Electron capture from hydrogen (n = 2) into B⁴⁺ (n = 7)

An electron in ℝ³ has H = −½Δ − 5/r_A − 1/r_B in atomic units, with A and B fixed R apart. In ξ = (r_A+r_B)/R and η = (r_B−r_A)/R, the level 7hσ of BH⁵⁺ has axial angular momentum m = 0, one node in ξ and 5 nodes in η, and 8iσ has one more in η (the names are those of the united atom). How close do their energies E come for 20 ≤ R ≤ 30?

Bounds are rounded outwards (lower ones down, upper ones up). Percentages and the tables' bounds on the gap come from the printed numbers.

A's n = 7 parabolic state with n₁ = 1, n₂ = 5 has E ≈ −25/98 − 1/R − 42/(5R²) − 1176/(25R³), and B's n = 2 state with n₂ = 0 has E ≈ −1/8 − 5/R + 15/R² − 30/R³. To order 1/R these uncertified curves meet at 4/(51/392) = 30.7, and with all their terms at 22.5. Their combinations have 5 + 0 = 5 or 6 nodes in η.

With E = −2p²/R², 2r_Ar_B(H−E) is the sum of X = −∂(ξ²−1)∂ + p²(ξ²−1) − 6Rξ on ξ > 1 and Y = −∂(1−η²)∂ + p²(1−η²) − 4Rη on |η| < 1. Both levels use X's second eigenvalue α, with Y's sixth or seventh β. Those never coincide, so 7hσ and 8iσ can't cross. As α + β grows with p and vanishes at a level, the level is above a trial energy exactly when α + β > 0 there. On Laguerre and Legendre series, X and Y are diagonal plus a sum of squares. Dropping the squares beyond a cut gives exact floors under α and β, and zeroing the coefficients beyond it gives ceilings.
At R = 23.8 and p = 9.45, 7hσ has α ≤ −106.0 and β ≤ 105.2, so α + β ≤ −0.8, and 8iσ has α ≥ −106.1 and β ≥ 106.6, so α + β ≥ 0.5. In Y, 89.30(1−η²) − 95.20η crests at η = −0.53 with the value 114.7, 9.6 above 7hσ's β ≈ 105.1, so the electron has to tunnel from B to A.

At 23.8, cuts at N Laguerre and L Legendre terms give:
N | L | 7hσ | 8iσ | apart by at least | time
3 | 10 | [−0.819, −0.312] | [−0.516, −0.269] | overlap | 20 ms
3 | 12 | [−0.488, −0.313] | [−0.409, −0.292] | overlap | 10 ms
3 | 14 | [−0.337, −0.314] | [−0.329, −0.307] | overlap | 20 ms
4 | 16 | [−0.3214, −0.3179] | [−0.3140, −0.3124] | 0.0039 | 20 ms
4 | 18 | [−0.31873, −0.31837] | [−0.31316, −0.31273] | 0.00521 | 20 ms
5 | 20 | [−0.31843, −0.31842] | [−0.31280, −0.31279] | 0.00562 | 20 ms

From 20 to 30 the two trade places. The last column has each one's probability (uncertified) of being on B's side of the crest in Y's potential.
R | 7hσ | 8iσ | gap ≤ | on B
20 | [−0.350, −0.349] | [−0.331, −0.330] | 0.020 | 0.78, 0.22
21 | [−0.341, −0.340] | [−0.326, −0.325] | 0.016 | 0.75, 0.24
23 | [−0.3235, −0.3234] | [−0.3169, −0.3168] | 0.0067 | 0.52, 0.46
23.8 | [−0.318423, −0.318422] | [−0.312792, −0.312791] | 0.00564 | 0.28, 0.70
24.5 | [−0.3151, −0.3150] | [−0.3088, −0.3087] | 0.0064 | 0.12, 0.87
26 | [−0.310, −0.309] | [−0.300, −0.299] | 0.011 | 0.02, 0.97
30 | [−0.300, −0.299] | [−0.278, −0.277] | 0.023 | <0.01, 0.99

A table says nothing between its rows, but the product RE falls as R grows, by the virial theorem. So on a stretch [x, y] the gap is at least (y × 8iσ's floor at y − x × 7hσ's ceiling at x)/y. For instance,
on [28.1, 30], (28.1×0.304 − 30×0.278)/30 ≥ 0.00674;
on [26.9, 28.1], (26.9×0.307 − 28.1×0.288)/28.1 ≥ 0.00588;
on [25.98, 26.9], (25.98×0.309 − 26.9×0.295)/26.9 ≥ 0.00343;
on [23.92, 24.19], (23.92×0.3177 − 24.19×0.3106)/24.19 ≥ 0.00355;
on [23.66, 23.92], (23.66×0.3192 − 23.92×0.3122)/23.92 ≥ 0.00353;
on [23.39, 23.66], (23.39×0.3208 − 23.66×0.3136)/23.66 ≥ 0.00353;
on [20.5, 21.47], (20.5×0.3447 − 21.47×0.3237)/21.47 ≥ 0.00542;
on [20, 20.5], (20×0.349 − 20.5×0.328)/20.5 ≥ 0.0124.
16 stretches prove a gap of at least 0.00300, 40 stretches (1.2 s) prove 0.00520, and 92 stretches (2.1 s) prove 0.00555. So the least gap is in [0.00555, 0.00564], which fixes it to 1.6%; its top end is 4.5% of hydrogen's n = 2 binding energy.